Delsarte–Yudin bounds for 38 axes on ℝP² with the logarithmic repulsion −ln r

N = 38 undirected axes in ℝ³ act as classical particles. Two at an angle θ have the distance r = sin θ. The energy E sums −ln r over all 703 pairs, and E₀ is its minimum.

Bounds are rounded outwards (lower ones down, upper ones up). Gaps come from the printed bounds, and shares of the gap are rounded so that they add up.

With t = cos²θ, a pair has f(t) = −½ ln(1 − t). The zonal polynomials of ℝP² are P₁ = (3t − 1)/2, P₂ = (35t² − 30t + 3)/8, P₃ = (231t³ − 315t² + 105t − 5)/16, P₄ = (6435t⁴ − 12012t³ + 6930t² − 1260t + 35)/128, P₅ = (46189t⁵ − 109395t⁴ + 90090t³ − 30030t² + 3465t − 63)/256, P₆ = (676039t⁶ − 1939938t⁵ + 2078505t⁴ − 1021020t³ + 225225t² − 18018t + 231)/1024, … By the addition theorem, each structure factor S_k = 1 + (1/19) Σ_pairs P_k(t) is a sum of squares. For h = Σ c_k P_k,
E = 722 c₀ − 19 h(1) + Σ_pairs (f − h) + 19 Σ_(k≥1) c_k S_k,
so E₀ ≥ 722 c₀ − 19 h(1) if h ≤ f and c₁, c₂, … ≥ 0.

Where should h touch f? The uniform moments are ⟨t^j⟩ = 1/3, 1/5, 1/7, 1/9, 1/11, 1/13, 1/15, 1/17, … If S₁ to S_m vanished, a particle's 37 partners would have Σ t^j = 38⟨t^j⟩ − 1 = 35/3, 33/5, 31/7, 29/9, 27/11, 25/13, 23/15, 21/17, … up to j = m. Rule m, the Gauss or Radau quadrature for these sums, puts w partners at each root t of a polynomial. As f's derivatives are nonnegative, its Hermite interpolant there is an h ≤ f. Each has c_k ≥ 0, and proves E₀ ≥ 19 Σ w f. The last column is the rule's own 1 + Σ w P_(m+1)(t), which no real configuration can make negative. All entries are calculated from the unrounded t and w.
m | polynomial | t (w) | f(t) | lower bound | S_(m+1)
1 | 111t − 35 | 0.315 (37) | 0.1894 | 133.1 | −13
2 | t(175t − 99) | 0 (16.38), 0.566 (20.62) | 0, 0.4170 | 163.4 | −10
3 | 280t² − 225t + 21 | 0.108 (23.94), 0.696 (13.06) | 0.05703, 0.5950 | 173.56 | −8.0
4 | t(441t² − 455t + 90) | 0 (10.36), 0.267 (17.49), 0.765 (9.15) | 0, 0.1552, 0.7240 | 177.44 | −6.1
5 | 5313t³ − 6615t² + 1995t − 85 | 0.051 (16.81), 0.393 (13.14), 0.801 (7.05) | 0.02608, 0.2494, 0.8083 | 178.904 | −4.0
6 | t(7293t³ − 10395t² + 4095t − 385) | 0 (7.22), 0.137 (13.36), 0.471 (10.36), 0.817 (6.07) | 0, 0.07379, 0.3181, 0.8504 | 179.342 | −1.0
7 | 32175t⁴ − 48048t³ + 20790t² − 2520t + 35 | 0.016 (10.01), 0.172 (11.41), 0.486 (9.65), 0.820 (5.93) | 0.008013, 0.09420, 0.3330, 0.8561 | 179.381 | 5.7
At m = 8, the rule has a root outside (0, 1). Rule 7 has S₉ = 3.6, S₁₀ = −4.7, S₁₁ = 3.0, S₁₂ = −1.0, S₁₃ = 1.8.

For an explicit h of degree 5, round the nodes to 0.05, 0.05, 0.4, 0.4, 0.8, 0.8 (doubled where h is tangent). Calculated unrounded and shown to 6 decimals, f's divided differences are
order 0: 0.025647, 0.025647, 0.255413, 0.255413, 0.804719, 0.804719
order 1: 0.526316, 0.656475, 0.833333, 1.373265, 2.5
order 2: 0.371883, 0.50531, 1.34983, 2.816837
order 3: 0.381221, 1.126026, 3.667516
order 4: 0.993074, 3.388653
order 5: 3.194106
h = 0.025647 + 0.526316(t − 0.05) + 0.371883(t − 0.05)² + 0.381221(t − 0.05)²(t − 0.4) + 0.993074(t − 0.05)²(t − 0.4)² + 3.194106(t − 0.05)²(t − 0.4)²(t − 0.8)
= −0.000746 + 0.534727t − 0.255058t² + 2.561782t³ − 4.436907t⁴ + 3.194106t⁵
= 0.289838 + 0.754764 P₁ + 0.323015 P₂ + 0.150364 P₃ + 0.062221 P₄ + 0.017703 P₅.
Here f − h = (t − 0.05)²(t − 0.4)²(t − 0.8)² f⁽⁶⁾(ξ)/720 ≥ 0, h(1) = 1.597905 and E₀ ≥ 178.90.

Rule 7 violates S₁₀ ≥ 0. Linear programs go further, with h ≤ f proved in interval arithmetic.
degree | k > 7 held at S_k ≈ 0 | nearest shells t (w) with w ≥ 0.01, uncertified | lower bound | next S_k ≤ −0.002 (k ≤ 24) | seconds
10 | 10 | 0.217 (7.24), 0.492 (9.23), 0.82 (5.89) | 179.387 | S₁₁ = −3.1 | 0.04
11 | 10, 11 | 0.332 (3.8), 0.505 (7.99), 0.82 (5.85) | 179.3926 | S₁₂ = −1.9 | 0.04
12 | 10, 11, 12 | 0.407 (5.18), 0.526 (5.65), 0.821 (5.82) | 179.3959 | S₁₃ = −0.31 | 0.04
13 | 10, 11, 12, 13 | 0.415 (5.49), 0.53 (5.23), 0.821 (5.82) | 179.3962 | S₁₈ = −1.0 | 0.05
24 | 10, 11, 12, 13, 18, 19, 20, 23 | 0.421 (5.38), 0.531 (5.05), 0.821 (5.82) | 179.3963 | – | 0.07

The best of 1000 numerical descents has, numerically, the point group D4h and 8 kinds of site, with t from 0 to 0.849. Its verified energy gives 179.3963 ≤ E₀ ≤ 179.4919. Random positions average 215.72, so the correlation energy (the amount that the upper bound saves) is 36.23. Relative to the correlation energy, the gap is 128% at degree 1, 44% at 2, 16% at 3, 5.7% at 4, 1.6% at 5, 0.41% at 6, 0.31% at 7, 0.29% at 10, 0.27% at 11, 0.26% at 12, 0.26% at 13 and 0.26% at 24.

Of the remaining gap of 0.0956, Σ (f − h) supplies 26.7% (all shares are uncertified, and from unrounded values). Here the trial's pairs are assigned to the relaxed optimum's nearest shell in t:
r | partners, relaxed | partners, trial | share of gap
0.423 | 5.82 | 6.11 | 26.4%
0.685 | 5.05 | 4.84 | 0.2%
0.761 | 5.38 | 3.58 | under 0.1%
0.815 | 0.36 | 2.84 | 0.1%
0.915 | 8.85 | 6.63 | under 0.1%
0.956 | 3.77 | 4.21 | under 0.1%
0.982 | 1.72 | 2.63 | under 0.1%
1.000 | 6.06 | 6.16 | under 0.1%
The S_k supply 73.3%, with 3.5% from those that the next table leaves out. Forbidding P_k at degree 24 adds the last column to the relative gap. A 0 means zero within the solvers' tolerance.
k | c_k | relaxed S_k | trial S_k | share of gap | loss
1 | 0.772 | 0 | 3.1×10⁻⁹ | under 0.1% | 426%
2 | 0.348 | 0 | 0.00049 | 3.4% | 107%
4 | 0.0889 | 0 | 0.0027 | 4.8% | 13%
5 | 0.0393 | 0 | 0.0020 | 1.5% | 4.3%
6 | 0.0139 | 0 | 0.12 | 31.8% | 1.2%
7 | 0.00304 | 0 | 0.43 | 26.0% | 0.027%
8 | 0 | 6.5 | 5.4 | 0% | 0
9 | 0 | 0.35 | 0.59 | 0% | 0
10 | 0.000421 | 0 | 0.28 | 2.3% | 0.021%

No slack term can exceed the gap, so a ground state has every r ≥ 0.22 (by interval bounds on the last f − h; the trial's least is 0.389) and S₁ ≤ 0.0956/(19c₁) ≤ 0.0066.